A spin-4 Bose gas with collision energies 1, 0, 0, 0, 6: bounds for all particle numbers

N bosons of spin f = 4 share one spatial mode, so each has 9 states. With n_F the number of pairs of total spin F = 0, 2, 4, 6, 8,
H = n₀ + 6 n₈.
Bound the ground-state energy E_N for every N, and the energy per pair e = lim 2E_N/N².

Bounds are rounded outwards (lower ones down, upper ones up). Gaps and percentages come from the printed numbers.

The energy per pair is linear in the fractions x_F of pairs with each F, and any condensate bounds it from above. In one Zeeman state the x_F are squared Clebsch–Gordan coefficients, and the energies are about 6 for |4⟩, 3.2 for |3⟩, 2.585 for |2⟩, 2.350 for |1⟩ and 2.395 for |0⟩. The lowest has x = (0, 50/231, 180/1001, 7/33, 56/143). Among all superpositions of two Zeeman states, the following have the two lowest interior minima. The state √p |3⟩ + √(1 − p) |−2⟩ has (16/5) p² + (168/65) (1 − p)² + (336/715) p(1 − p), which is 4200/2717 ≤ 1.5459 at p = 42/95. The state √p |3⟩ + √(1 − p) |−1⟩ has (16/5) p² + (336/143) (1 − p)² + (192/143) p(1 − p), which is 11292/6721 ≤ 1.6802 at p = 75/188. Varying all 9 amplitudes gives e ≤ 1.5094, with x ≈ (0.0024, 0.1977, 0.1052, 0.4435, 0.2512).

For k = 1, …, 8, the rank-k multipole's square, N + 2 Σ R_k(F) n_F with the 6j symbol R_k(F) = 9{4 4 F; 4 4 k}, isn't negative. So G_k = Σ R_k(F) x_F ≥ −1/(N − 1), which tends to 0. Minimizing over the x_F under such conditions bounds e from below. Start from e ≥ 0 at x₂ = 1, and each time impose the violated one that gains most. Bounds come from the unrounded minima.
1. G₁ = (−20 x₀ − 17 x₂ − 10 x₄ + x₆ + 16 x₈)/20 is −0.85 there. Imposing G₁ ≥ 0 gains nothing, but moves the minimum to x₄ = 1/11 and x₆ = 10/11.
2. G₂ = (1540 x₀ + 883 x₂ − 230 x₄ − 791 x₆ + 784 x₈)/1540 is −37/77 there. Imposing G₂ ≥ 0 gives e ≥ 1.4101, at x₂ ≈ 0.251, x₆ ≈ 0.514 and x₈ ≈ 0.235. In its place, G₃ (which was −0.097) would give 0.4615.
3. G₃ = (−770 x₀ − 167 x₂ + 365 x₄ − 119 x₆ + 196 x₈)/770 is −0.0741 there. Imposing G₃ ≥ 0 gives e ≥ 1.5058, at x₂ ≈ 0.202, x₄ ≈ 0.103, x₆ ≈ 0.444 and x₈ ≈ 0.251. In its place, G₆ (which was −0.020) would give 1.4128.
All 8 now hold. As Σ x_F = 1,
x₀ + 6 x₈ = 646/429 + (2416/715) G₁ + (112/39) G₂ + (84/65) G₃ + (185/143) x₀,
so for every N, (646/429) N(N − 1) − (3236/429) N ≤ 2E_N ≤ 1.5094 N(N − 1).

Unrounded, the best condensate has G₁ ≈ 0, G₂ ≈ 0.00014, G₃ ≈ 0, G₄ ≈ 0.13, G₅ ≈ 0.25, G₆ ≈ 0.033, G₇ ≈ 0.11, G₈ ≈ 0.12. With its energy rounded up to 1.5094, the excess of 0.0036 over 1.5058 comes from the certificate's terms (multiplier times value in the unrounded state), led by (185/143)·0.00240 for x₀ (86%) and (112/39)·0.000145 for G₂ (12%). The other 2% is rounding.

Any q of the bosons have at least the q-particle ground energy, so that energy per pair also bounds e. It can be taken for the plain H, or after subtracting the best multiples of the G_k.
q | levels | e ≥, plain | e ≥, with G_k | gap | time
2 | 5 | 0.0000 | 1.5058 | 0.46% | <1 ms
3 | 13 | 0.0000 | 1.5058 | 0.46% | 60 ms
4 | 33 | 0.0194 | 1.5058 | 0.46% | 0.2 s
6 | 151 | 0.5107 | 1.5058 | 0.46% | 0.2 s
8 | 526 | 0.8023 | 1.5058 | 0.46% | 0.7 s
Gaps are shares of 103/45 − 1.5094, the gain over the mean pair energy. So 1.5058 ≤ e ≤ 1.5094. With the energy capped at that upper bound, the linear program proves that the optimal condensate has x₀ ≤ 0.003 and a spin per boson, √(20 G₁), of at most 0.15.

At finite N, the bounds on E_N are:
N | ≥ (same certificate) | ≥ (linear program at this N) | ≤ (diagonalization) | ≤ (condensate)
6 | −0.1 | 0.5 | 7.7 | 22.7
8 | 11.9 | 12.0 | 22.5 | 42.3
9 | 20.2 | 20.2 | 30.5 | 54.4
12 | 54.1 | 54.1 | 67.6 | 99.7
16 | 120.3 | 120.3 | 138.7 | 181.2